Choosing moments to bound the energy of an acyclic C₁₀H₁₂ anion in the Pariser–Parr–Pople model

The neutral parent is C₁₀H₁₂, with the SMILES C=CC(=C)C=CC(=C)C=C. Its 10 carbons, numbered in that order, have one π orbital each, and the nine bonds are 1–2–3–4, 5–6–7–8, 9–10, 3–5 and 7–9. The Hamiltonian is H = −t Σ hᵢⱼ + U Σ nᵢ↑nᵢ↓ + Σ Vᵢⱼ(nᵢ − 1)(nⱼ − 1), where hᵢⱼ = Σσ (c†ᵢσ cⱼσ + h.c.) hops along a bond. Here t = 2.4 eV and U = 11.26 eV. The geometry is idealized as flat, with bonds of 1.4 Å and 120° angles; 1–2–3–5, 2–3–5–6, 3–5–6–7, 5–6–7–9 and 6–7–9–10 are trans. The last sum has each pair of atoms once. At r Å apart, Vᵢⱼ is Ohno's form U/√(1 + (Ur/14.4)²) rounded to 0.01 eV, which at the shortest distances gives 7.59 eV at 1.40 Å, 5.25 eV at 2.425 Å and 4.68 eV at 2.80 Å.

E₀ is the lowest energy of this finite lattice model with 11 π electrons. Which of nine families of constraints raise a lower bound on it most cheaply?

Bounds are rounded outwards (lower ones down, upper ones up), and in the table of candidates, shares between 1.5% and 2% are rounded down. Unless stated otherwise, gaps and percentages come from the printed numbers.

The Hückel levels are ±4.9476, ±4.2336, ±2.4000, ±1.6652 and ±0.9512 eV, so 11 free electrons leave an open shell, with one in the orbital at 0.9512 eV, at a total of −27.44 eV. With the interaction, the best determinant found gives E₀ ≤ −9.151 eV, and a Lanczos vector of spin 1/2 over 52,920 determinants gives E₀ ≤ −10.374 eV. Their difference, 1.223 eV, serves as the correlation energy.

A ground state chosen with total Sᶻ = ½ makes the matrix ⟨A†B⟩ positive semidefinite for A, B in any list of operators, and has ⟨A†(Σnᵢ − 11)⟩ = ⟨A†(Sᶻ − ½)⟩ = 0, so the least ⟨H⟩ under these conditions is a lower bound. The first list has 1, cᵢσ, nᵢ, nᵢ↑nᵢ↓, cᵢ↑cᵢ↓, the spins Sᵢ and their adjoints. Averaging over the symmetry (1↔10, 2↔9, 3↔7, 4↔8, 5↔6) leaves 325 unknown moments, and the bound is −17.928 eV. No state has the optimal moments found. They make atom 2 empty, single and double with probabilities p₀ = 0.000, p₁ = 0.918 and p₂ = 0.082, for which Cauchy–Schwarz limits √(⟨h₁₂⟩² + ⟨h₂₃⟩²) to √(8p₁)(√p₀ + √p₂) = 0.78, yet they have √(1.708² + 0.872²) = 1.92.

At atom 3 the equations of motion are
  [c₃↑, H] = −2.4c₂↑ − 2.4c₄↑ − 2.4c₅↑ + 11.26n₃↓c₃↑ + φc₃↑,
  [n₃↓c₃↑, H] = 11.26n₃↓c₃↑ + φn₃↓c₃↑ − 2.4(n₃↓c₂↑ − S⁻₃c₂↓ + c†₂↓c₃↑c₃↓) − 2.4(n₃↓c₄↑ − S⁻₃c₄↓ + c†₄↓c₃↑c₃↓) − 2.4(n₃↓c₅↑ − S⁻₃c₅↓ + c†₅↓c₃↑c₃↓),
where φ = 7.59(n₂ − 1) + 7.59(n₄ − 1) + 7.59(n₅ − 1) + 5.25(n₁ − 1) + … is the potential of the other atoms.
They suggest some of these nine candidates, each taken together with adjoints, spin-rotated images and i ↔ j:
- Hubbard operators: nᵢ↓cᵢ↑ on the 10 atoms
- bond hops: c†ᵢσ cⱼσ′ on the 9 bonds
- bond pairs: cᵢσ cⱼσ′ on the 9 bonds
- spin-dressed electrons: Sᶻᵢcⱼ↑ + S⁻ᵢcⱼ↓ on the 9 bonds
- charge-dressed electrons: nᵢcⱼ↑ on the 9 bonds
- spin-3/2 operators: S⁺ᵢcⱼ↓ on the 9 bonds
- spin-dressed Hubbard operators: Sᶻᵢ(nⱼ↓ − ½)cⱼ↑ + S⁻ᵢ(nⱼ↑ − ½)cⱼ↓ on the 9 bonds
- distant spin dressings: Sᶻᵢcₖ↑ + S⁻ᵢcₖ↓ on the 10 pairs i, k two bonds apart
- three-site density matrices: ρ ⪰ 0 on the 10 connected triples

Each round tries every candidate left. The table gives the share of the remaining gap that it closes, and in brackets the moments that it adds. Of those that close at least 2% and a third of the round's largest share, the best per added moment is kept. A row ends when its family is kept. We stop after five rounds. Figures for sets whose bounds aren't printed use unrounded values.

candidate | round 1 | round 2 | round 3 | round 4 | round 5
Hubbard operators | 44% (140)
bond hops | 79% (514) | 64% (496)
bond pairs | 33% (206) | 5% (188) | 8% (158) | 4% (138) | 1% (138)
spin-dressed electrons | <0.1% (329) | 11% (445) | 15% (400) | 25% (320)
charge-dressed electrons | 35% (314) | 49% (430) | 15% (400) | 15% (320) | 17% (528)
spin-3/2 operators | 0.1% (472) | 1% (592) | 1% (532) | 2% (432) | 2% (640)
spin-dressed Hubbard operators | <0.1% (354) | 2% (445) | 1.6% (445) | 4% (320) | 7% (528)
distant spin dressings | <0.1% (380) | 6% (504) | 8% (466) | 10% (446) | 8% (726)
three-site density matrices | 63% (883) | 49% (825) | 29% (705)

round | added | moments | largest block | seconds for the kept set | E₀ ≥ | gap/correlation energy
1 | Hubbard operators | 465 | 15 | 0.5 | −14.590 | 345%
2 | bond hops | 961 | 33 | 3.6 | −11.879 | 123%
3 | three-site density matrices | 1666 | 33 | 11 | −11.443 | 87%
4 | spin-dressed electrons | 1986 | 33 | 16 | −11.174 | 65%
5 | charge-dressed electrons | 2514 | 33 | 22 | −11.036 | 54%

The spin-dressed electrons work together with the Hubbard operators: they raise the bound by 0.003 eV in round 1, but by 0.448 eV in round 2. Once the bond hops are in, the gain from charge-dressed electrons falls from 2.081 eV to 0.231 eV. Leaving one family out of the final set multiplies its gap by 1.17 (Hubbard operators), 1.99 (bond hops), 1.35 (three-site density matrices), 1.37 (spin-dressed electrons) and 1.21 (charge-dressed electrons).

Here are some uncertified moments of the optima found, beside the symmetry-averaged trial state's. Some spin correlations are left out.

moment | round 1 | round 2 | round 5 | trial state
⟨n₁⟩ | 1.171 | 1.178 | 1.161 | 1.147
⟨n₂⟩ | 1.056 | 1.035 | 0.995 | 0.960
⟨n₃⟩ | 1.032 | 1.047 | 1.067 | 1.067
⟨n₄⟩ | 1.167 | 1.166 | 1.189 | 1.206
⟨n₅⟩ | 1.074 | 1.075 | 1.088 | 1.120
⟨n₁↑n₁↓⟩ | 0.238 | 0.252 | 0.251 | 0.249
⟨n₂↑n₂↓⟩ | 0.216 | 0.204 | 0.193 | 0.171
⟨n₃↑n₃↓⟩ | 0.252 | 0.232 | 0.253 | 0.257
⟨n₄↑n₄↓⟩ | 0.216 | 0.223 | 0.245 | 0.263
⟨n₅↑n₅↓⟩ | 0.219 | 0.215 | 0.240 | 0.280
⟨h₁₂⟩ | 1.569 | 1.563 | 1.610 | 1.700
⟨h₂₃⟩ | 0.928 | 0.906 | 0.885 | 0.767
⟨h₃₄⟩ | 1.334 | 1.326 | 1.279 | 1.291
⟨h₃₅⟩ | 0.982 | 0.982 | 0.958 | 1.028
⟨h₅₆⟩ | 1.408 | 1.374 | 1.400 | 1.315
⟨S₁·S₂⟩ | – | – | −0.370 | −0.408
⟨S₂·S₃⟩ | – | – | −0.104 | −0.075
⟨S₃·S₄⟩ | – | – | −0.230 | −0.229
⟨S₃·S₅⟩ | – | – | −0.128 | −0.123

The mean occupations per one-electron orbital, each rounded on its own, are:

level | round 1 | round 2 | round 5 | trial state
−4.9476 | 1.999 | 1.986 | 1.986 | 1.983
−4.2336 | 1.998 | 1.990 | 1.978 | 1.975
−2.4000 | 1.978 | 1.957 | 1.942 | 1.940
−1.6652 | 1.952 | 1.921 | 1.920 | 1.921
−0.9512 | 1.837 | 1.838 | 1.867 | 1.888
0.9512 | 0.790 | 0.930 | 0.942 | 1.010
1.6652 | 0.333 | 0.272 | 0.215 | 0.137
2.4000 | 0.094 | 0.073 | 0.084 | 0.072
4.2336 | 0.012 | 0.019 | 0.040 | 0.045
4.9476 | 0.007 | 0.015 | 0.027 | 0.029

With the multipliers checked in interval arithmetic, the families kept give −11.036 ≤ E₀ ≤ −10.374 eV. For the plain Hubbard model on the same graph, in units of t, here is the bracket with the first list and Hubbard operators, and the share of it that one more family closes.

model | Hubbard, U = 1t | Hubbard, U = 2t | Hubbard, U = 4t
E₀ ≤ | −8.639 | −6.231 | −2.332
E₀ ≥ | −8.821 | −6.724 | −3.326
bond hops | 16% | 18% | 15%
bond pairs | 0% | 0% | 0.2%
spin-dressed electrons | 58% | 57% | 55%
charge-dressed electrons | 36% | 27% | 22%
spin-3/2 operators | 8% | 4% | 2%
spin-dressed Hubbard operators | 19% | 18% | 18%
distant spin dressings | 36% | 31% | 32%
three-site density matrices | 35% | 41% | 52%